Two-electron density-matrix bounds for bismuthine (BiH₃), (8e, 7o)

The model geometry is C3v, with these bond lengths in Å: each Bi–H 1.80. Angle: H1–Bi–H2 90°. H is the Coulomb Hamiltonian of 8 electrons in the 7 natural orbitals of a ¹A′ CASSCF/def2-SVP (core potential on Bi) solution, with 9 inner orbitals (6 a′, 3 a″) kept full. This finite model is defined by its integrals in double precision, and its lower bounds say nothing about the continuum.

Orbitals (Cs labels; main atomic weights):
1 (a′): on Bi; Bi 6s 84%, H 1s 10%
2 (a′): σ(Bi–H); Bi 6p 60%, H 1s 39%
3 (a′): σ(Bi–H1); Bi 6p 43%, H1 1s 37%
4 (a″): σ(Bi–H2, Bi–H3); H2/H3 1s 56%, Bi 6p 43%
5 (a′): σ*(Bi–H1); Bi 6p 54%, H1 1s 29%
6 (a″): σ*(Bi–H2, Bi–H3); Bi 6p 54%, H2/H3 1s 44%
7 (a′): σ*(Bi–H); H 1s 49%, Bi 6p 35%

The determinant Φ with occupations |2222000⟩ lies at −215.2504 hartree. E is H's lowest singlet eigenvalue, in millihartree (mEh) from there, and −E will be called the correlation energy. How closely does each positivity condition bound E, and what does it forbid?

Energy bounds are rounded outwards (lower ones down, upper ones up). The gaps and percentages that follow come from the printed numbers, and are rounded down where marked ≥.

⟨H⟩ is linear in the one- and two-electron density matrices (the moments), so its minimum under conditions that every state obeys is a lower bound, here certified in interval arithmetic. The minimizing moments are called the optimum. With annihilators a, occupations n = a†a and their total N, ⟨B†B⟩ ≥ 0 for any linear combination B of monomials aa (D), a†a† (Q) or a†a (G). For aaa (T1) or a†aa (T2), the three-electron terms cancel in ⟨B†B + BB†⟩ ≥ 0. The moments are spin-invariant, and obey the sum rules ⟨X(N − 8)⟩ = ⟨XS_z⟩ = 0 for X = 1 or a†a. So the 8 electrons form 10 singlet and 18 triplet pairs, and the 6 holes 6 and 9. The 365 distinct moments fill blocks of these sizes.
operators | A′ | A″
D, Q, spin 0 | 18 | 10
D, Q, spin 1 | 11 | 10
G, spin 0 | 29 | 20
G, spin 1 | 29 | 20
T1, spin 1/2 | 60 | 52
T1, spin 3/2 | 15 | 20
T2, spin 1/2 | 185 | 158
T2, spin 3/2 | 75 | 72

H couples Φ by V = 80 mEh to a function with occupations |2112101⟩ that lies Δ = 1057 above it, so those two alone reach about Δ/2 − √(V² + Δ²/4) = −6.0. Full CI (260 ¹A′ functions) gives a state Ψ with the leading weights |2222000⟩ 0.937, |2112101⟩ 0.0078, |2121011⟩ 0.0078, |2202200⟩ 0.0077, |2220020⟩ 0.0077, |2211110⟩ 0.0040 and occupations 1.997, 1.964, 1.955, 1.955, 0.046, 0.046, 0.037. Ψ proves E ≤ −60.3607 and is numerically exact, so a lower bound's gap to that is its own slack. Among cheaper upper bounds, CISD (51 functions) gives −57.9, CISDT (134 functions) gives −58.0 and CISDTQ (222 functions) gives −60.333.

In the ladder, Pauli caps each spin orbital at one electron. An eigenvalue is the least value of a condition's mean square over B with coefficients of norm 1, and the last column has those below −10⁻⁵ of the next two conditions, at each optimum.
conditions | E ≥ | gap | gap over −E | seconds | eigenvalues
D | −2356 | 2295.6393 | 3803% | 0.05 | Q −1.8, G −5.0
D+Pauli | −1619 | 1558.6393 | 2582% | 0.06 | Q −1.0, G −3.1
DQ | −96.7 | 36.3393 | 60% | 0.08 | G −0.11, T1 −0.057
DG | −71.60 | 11.2393 | 19% | 0.1 | Q −0.045, T1 −0.032
DQG | −63.81 | 3.4493 | 5.7% | 0.2 | T1 −0.0035, T2 −0.0053
DQG+T1 | −61.451 | 1.0903 | 1.8% | 0.4 | T2 −0.0013
DQG+T2 | −60.3821 | 0.0214 | 0.035% | 2.0 | –
DQG+T1+T2 | −60.3820 | 0.0213 | 0.035% | 2.1 | –

D alone lets orbital 1 [on Bi] hold 3.12 electrons, and Pauli closes 32% of the D gap.

The D+Pauli optimum violates Q, for example on orbital 1 [on Bi]. For B = a†₁↑a†₁↓, B†B = (1−n₁↑)(1−n₁↓) = 1 − n₁↑ − n₁↓ + n₁↑n₁↓ has the mean 0.001 in Ψ, but −0.877 in that optimum. In all, Q closes 98% of the D+Pauli gap. Imposing this inequality alone gives E ≥ −1593, or 1.7% of the gain from Q.

The DQ optimum violates G, for example on orbitals 6 [σ*(Bi–H2, Bi–H3)] and 7 [σ*(Bi–H)]. Take B₁ = a†₇↑a₆↓ and B₂ = a†₆↑a₇↓.
rounded mean of | Ψ | DQ
B₁†B₁ = n₆↓(1−n₇↑) = n₆↓ − n₆↓n₇↑ | 0.017 | 0.002
B₂†B₂ = (1−n₆↑)n₇↓ = n₇↓ − n₆↑n₇↓ | 0.012 | 0.000
B₁†B₂ = a†₆↓a₇↑a†₆↑a₇↓ = −a†₆↑a†₆↓a₇↓a₇↑ | −0.007 | −0.017
In the last column B₂ has a mean square of about zero, which by Cauchy–Schwarz leaves no room for such a cross term. For B = B₁ + B₂, ⟨B†B⟩ = 0.002 + 0.000 − 2×0.017 = −0.032, against 0.015 in Ψ. In all, G closes 91% of the DQ gap. Imposing this 2×2 block alone gives E ≥ −95.9, or 2.4% of the gain from G. All of G on these 2 orbitals gives E ≥ −94.4, or 7.0% of that gain.

The DG optimum violates Q, for example on orbitals 1 [on Bi], 3 [σ(Bi–H1)] and 5 [σ*(Bi–H1)]. Take B₁ = a†₅↑a†₅↓, B₂ = a†₃↑a†₃↓ and B₃ = a†₁↑a†₁↓.
rounded mean of | Ψ | DG
B₁†B₁ = (1−n₅↑)(1−n₅↓) = 1 − n₅↑ − n₅↓ + n₅↑n₅↓ | 0.967 | 0.966
B₂†B₂ = (1−n₃↑)(1−n₃↓) = 1 − n₃↑ − n₃↓ + n₃↑n₃↓ | 0.013 | 0.013
B₃†B₃ = (1−n₁↑)(1−n₁↓) = 1 − n₁↑ − n₁↓ + n₁↑n₁↓ | 0.001 | 0.004
B₁†B₂ = a₅↓a₅↑a†₃↑a†₃↓ = a†₃↑a†₃↓a₅↓a₅↑ | −0.088 | −0.105
B₁†B₃ = a₅↓a₅↑a†₁↑a†₁↓ = a†₁↑a†₁↓a₅↓a₅↑ | −0.021 | −0.076
B₂†B₃ = a₃↓a₃↑a†₁↑a†₁↓ = a†₁↑a†₁↓a₃↓a₃↑ | 0.003 | −0.003
For B = B₁ + 4B₂ + 5B₃, the last column gives ⟨B†B⟩ = 0.966 + 16×0.013 + 25×0.004 − 8×0.105 − 10×0.076 − 40×0.003 = −0.446, against 0.406 in Ψ. In all, Q closes 69% of the DG gap. Imposing this 3×3 block alone gives E ≥ −70.98, or 8.0% of the gain from Q. All of Q on these 3 orbitals gives E ≥ −70.63, or 12% of that gain.

The DQG optimum violates T1, for example on orbitals 2 [σ(Bi–H)], 3 [σ(Bi–H1)], 4 [σ(Bi–H2, Bi–H3)], 5 [σ*(Bi–H1)], 6 [σ*(Bi–H2, Bi–H3)] and 7 [σ*(Bi–H)]. Take B₁ = a₆↑a₃↑a₂↑, B₂ = a₅↑a₄↑a₂↑ and B₃ = a₇↑a₄↑a₂↑ (braces are anticommutators).
rounded mean of | Ψ | DQG
{B₁†, B₁} = n₂↑n₃↑n₆↑ + (1−n₂↑)(1−n₃↑)(1−n₆↑) = 1 − n₂↑ − n₃↑ − n₆↑ + n₂↑n₃↑ + n₂↑n₆↑ + n₃↑n₆↑ | 0.0129 | 0.0133
{B₂†, B₂} = n₂↑n₄↑n₅↑ + (1−n₂↑)(1−n₄↑)(1−n₅↑) | 0.0129 | 0.0133
{B₃†, B₃} = n₂↑n₄↑n₇↑ + (1−n₂↑)(1−n₄↑)(1−n₇↑) | 0.0064 | 0.0038
{B₁†, B₂} = [n₂↑ + (1−n₂↑)]a†₃↑a†₆↑a₅↑a₄↑ = a†₃↑a†₆↑a₅↑a₄↑ | 0.0053 | 0.0078
{B₁†, B₃} = [n₂↑ + (1−n₂↑)]a†₃↑a†₆↑a₇↑a₄↑ = a†₃↑a†₆↑a₇↑a₄↑ | 0.0045 | 0.0042
{B₂†, B₃} = [n₂↑n₄↑ − (1−n₂↑)(1−n₄↑)]a†₅↑a₇↑ = −(1 − n₂↑ − n₄↑)a†₅↑a₇↑ | −0.0045 | −0.0042
For B = B₁ − B₂ − 2B₃, the last column gives ⟨B†B + BB†⟩ = 0.0133 + 0.0133 + 4×0.0038 − 2×0.0078 − 4×0.0042 − 4×0.0042 = −0.0074, against 0.0048 in Ψ. In all, T1 closes 68% of the DQG gap. Imposing this 3×3 block alone gives E ≥ −63.76, or 2.1% of the gain from T1. All of T1 on these 6 orbitals gives E ≥ −62.91, or 38% of that gain.

The DQG optimum violates T2, for example on orbitals 5 [σ*(Bi–H1)], 6 [σ*(Bi–H2, Bi–H3)] and 7 [σ*(Bi–H)]. Take B₁ = a†₆↓a₇↑a₅↑, B₂ = a†₅↓a₇↑a₆↑ and B₃ = a†₇↓a₆↑a₅↑.
rounded mean of | Ψ | DQG
{B₁†, B₁} = n₅↑(1−n₆↓)n₇↑ + (1−n₅↑)n₆↓(1−n₇↑) = n₆↓ − n₅↑n₆↓ + n₅↑n₇↑ − n₆↓n₇↑ | 0.0128 | 0.0142
{B₂†, B₂} = (1−n₅↓)n₆↑n₇↑ + n₅↓(1−n₆↑)(1−n₇↑) | 0.0128 | 0.0142
{B₃†, B₃} = n₅↑n₆↑(1−n₇↓) + (1−n₅↑)(1−n₆↑)n₇↓ | 0.0066 | 0.0057
{B₁†, B₂} = −[n₇↑ + (1−n₇↑)]a†₅↑a†₅↓a₆↓a₆↑ = −a†₅↑a†₅↓a₆↓a₆↑ | −0.0054 | −0.0053
{B₁†, B₃} = −[n₅↑ + (1−n₅↑)]a†₇↑a†₇↓a₆↓a₆↑ = −a†₇↑a†₇↓a₆↓a₆↑ | −0.0071 | −0.0093
{B₂†, B₃} = [n₆↑ + (1−n₆↑)]a†₇↑a†₇↓a₅↓a₅↑ = a†₇↑a†₇↓a₅↓a₅↑ | 0.0071 | 0.0093
For B = B₁ − B₂ + 2B₃, the last column gives ⟨B†B + BB†⟩ = 0.0142 + 0.0142 + 4×0.0057 + 2×0.0053 − 4×0.0093 − 4×0.0093 = −0.0126, against 0.0060 in Ψ. In all, T2 closes 99.4% of the DQG gap. Imposing this 3×3 block alone gives E ≥ −63.78, or 0.9% of the gain from T2. All of T2 on these 3 orbitals gives E ≥ −63.66, or 4.4% of that gain.

The DQG+T1 optimum violates T2, for example on orbitals 1 [on Bi], 2 [σ(Bi–H)] and 7 [σ*(Bi–H)]. Take B₁ = a†₂↓a₇↓a₁↑ and B₂ = a†₁↓a₇↓a₁↑.
rounded mean of | Ψ | DQG+T1
{B₁†, B₁} = n₁↑(1−n₂↓)n₇↓ + (1−n₁↑)n₂↓(1−n₇↓) = n₂↓ − n₁↑n₂↓ + n₁↑n₇↓ − n₂↓n₇↓ | 0.00713 | 0.00730
{B₂†, B₂} = n₁↑(1−n₁↓)n₇↓ + (1−n₁↑)n₁↓(1−n₇↓) | 0.00054 | 0.00033
{B₁†, B₂} = −[n₁↑n₇↓ − (1−n₁↑)(1−n₇↓)]a†₁↓a₂↓ = (1 − n₁↑ − n₇↓)a†₁↓a₂↓ | 0.00148 | 0.00175
In the last column the cross term's size exceeds the Cauchy–Schwarz limit √(0.00730×0.00033) = 0.00155. For B = B₁ − 4B₂, ⟨B†B + BB†⟩ = 0.00730 + 16×0.00033 − 8×0.00175 = −0.00142, against 0.00393 in Ψ. In all, T2 closes 98% of the DQG+T1 gap. Imposing this 2×2 block alone gives E ≥ −61.448, or 0.3% of the gain from T2. All of T2 on these 3 orbitals gives E ≥ −61.442, or 0.8% of that gain.

The optima's moments, here and above, are uncertified. In this selection, n with no arrow counts both spins, and S is an orbital's spin.
rounded mean of | Ψ | DQG+T1+T2 | DQG+T1 | DQG | DQ
n₁ | 1.997 | 1.997 | 1.996 | 1.994 | 1.988
n₂ | 1.964 | 1.964 | 1.963 | 1.963 | 1.950
n₃, n₄ | 1.955 | 1.955 | 1.954 | 1.954 | 1.948
n₅, n₆ | 0.046 | 0.046 | 0.048 | 0.051 | 0.057
n₇ | 0.037 | 0.037 | 0.037 | 0.035 | 0.052
a†₅↑a†₅↓a₃↓a₃↑ | −0.088 | −0.088 | −0.089 | −0.099 | −0.131
a†₇↑a†₇↓a₂↓a₂↑ | −0.046 | −0.046 | −0.045 | −0.058 | −0.101
a†₇↑a†₇↓a₃↓a₃↑ | −0.045 | −0.045 | −0.048 | −0.057 | −0.072
S₅·S₇ | −0.009 | −0.009 | −0.008 | −0.006 | −0.007
S₂·S₃ | −0.008 | −0.008 | −0.009 | −0.006 | −0.009

So −60.3820 ≤ E ≤ −60.3607. CISD provably holds at least 57.9/63.81 ≥ 90.7% of the correlation energy by DQG, and 57.9/60.3820 ≥ 95.8% by DQG+T1+T2.